12 + 6 unequal charges on the sphere S² with the logarithmic repulsion −ln r

18 classical particles lie on the unit sphere in ℝ³: 12 of kind A with charge q = 1 and 6 of kind B with charge q = 6. A pair at chord distance r has the energy qq′ times −ln r. Enclose the lowest total energy E₀.

Bounds are rounded outwards (lower ones down, upper ones up). Unless stated otherwise, gaps come from the printed bounds.

With t = x·y = 1 − r²/2, two unit charges have f(t) = −½ ln(2 − 2t). The zonal polynomials of S² are P₁ = t, P₂ = (3t² − 1)/2, P₃ = (5t³ − 3t)/2, P₄ = (35t⁴ − 30t² + 3)/8, … By the addition theorem, Σ_ij z_i z_j P_k(t_ij) ≥ 0 for any weights z.

First take z = q. Then any h = Σ c_k P_k ≤ f with c₁, c₂, … ≥ 0 gives E₀ ≥ [2304c₀ − 228h(1)]/2, as Σq = 48 and Σq² = 228. That is the Delsarte–Yudin problem for M = 192/19 ≈ 10.105 equal particles. If their low multipoles vanished, a particle's partners would have Σ t^j = M⟨t^j⟩ − 1, with the uniform average ⟨t^j⟩, that is −1, 2.3684, −1, 1.0211, −1, … The best h of degree m touches f at the nodes t of their Gauss or Radau rule, with weights w, and proves 114 Σ w f. The table uses the unrounded t and w.
m | t (w) | f(t) | lower bound
1 | −0.110 (9.11) | −0.3987 | −413.9
2 | −1 (2.17), 0.169 (6.93) | −0.6931, −0.2541 | −372.5
3 | −0.665 (4.06), 0.337 (5.04) | −0.6014, −0.1410 | −359.55
4 | −1 (0.59), −0.549 (3.85), 0.364 (4.67) | −0.6931, −0.5654, −0.1200 | −358.40

A single h touches f at the same t for all pairs, whatever their charges. Instead give pairs of the kinds a and b their own h_ab = c_ab + Σ G_k[a, b] P_k ≤ f. If the matrices G_k are positive semidefinite, each multipole term T_k = ½ Σ_ij q_i q_j G_k[a_i, a_j] P_k(t_ij) is nonnegative, and E is a constant plus Σ_pairs qq′(f − h_ab) + Σ T_k. A certificate of degree 4, checked in interval arithmetic, is
h_AA = −0.2328 + 0.684 P₁ + 0.3178 P₂ + 0.1813 P₃ + 0.0869 P₄
h_AB = −0.23836 + 0.6277 P₁ + 0.2405 P₂ + 0.0897 P₃ + 0.022 P₄
h_BB = −0.25833 + 0.5761 P₁ + 0.1821 P₂ + 0.0469 P₃ + 0.0056 P₄
The G_k pass an exact positivity test, with determinants 4.5×10⁻⁵, 3.1×10⁻⁵, 0.00046, 2.6×10⁻⁶. The constant is qq′c_ab for each pair, less ½q² Σ_k G_k[a, a] for each particle:
E₀ ≥ 66 × (−0.2328) + 432 × (−0.23836) + 540 × (−0.25833) − 6 × 1.27 − 108 × 0.8107 = −353.01012.

Semidefinite programs give the best certificates. The middle columns are the dual optimum's nearest shell with at least 0.05 partners, as t (partners), and are uncertified.
degree | A around A | A around B | B around B | lower bound | seconds
1 | 0.06 (11) | −0.052 (12) | −0.177 (5) | −412.6 | 0.05
2 | 0.413 (9.64) | 0.251 (8.54) | 0.056 (4.01) | −370.3 | 0.06
4 | 0.763 (5.38) | 0.47 (5.38) | 0.166 (3.28) | −352.98 | 0.1
5 | 0.805 (4.4) | 0.486 (5.27) | 0.156 (3.35) | −352.07 | 0.1
7 | 0.839 (3.09) | 0.544 (4.57) | 0.171 (3.04) | −350.796 | 0.2
12 | 0.854 (2.09) | 0.567 (4.71) | 0.175 (2.62) | −350.479 | 0.4
20 | 0.854 (2.1) | 0.567 (4.68) | 0.175 (2.63) | −350.479 | 0.5

The best of 800 numerical descents (point group C2v) has its nearest pairs in these ranges (up to four in a row).
pairs | t (partners) | energy of all such pairs
A around A | 0.89 to 0.84 (1.5), 0.77 (0.33), 0.48 (0.67), 0.33 (0.67) | −17.0626
A around B | 0.59 to 0.53 (5), 0.28 (0.33), 0.14 to 0.11 (1), 0.03 (0.67) | −112.7753
B around B | 0.2 to 0.11 (2.33), −0.28 (1.33), −0.41 (0.33), −0.72 (0.33) | −220.5389
So −350.479 ≤ E₀ ≤ −350.376. Relative to the correlation energy (the 149.9 saved over random positions), the gap is 5.4% with a single h of degree 4, and with matrices 42% at degree 1, 13% at 2, 1.7% at 4, 1.1% at 5, 0.28% at 7, 0.069% at 12 and 0.069% at 20.

From unrounded values, the last gap comes from f − h on AB pairs (16%), T₄ (11%), f − h on BB pairs (10%), f − h on AA pairs (10%) and other terms, each no larger (53% in all). In the degree-20 certificate, the top eigenvectors of G₁, G₂, …, times the charges, weight a B 5.37, 4.2, 2.71, 1.14, −0.23, −1.17, −1.5, −1.14 times as much as an A, against the charge ratio 6.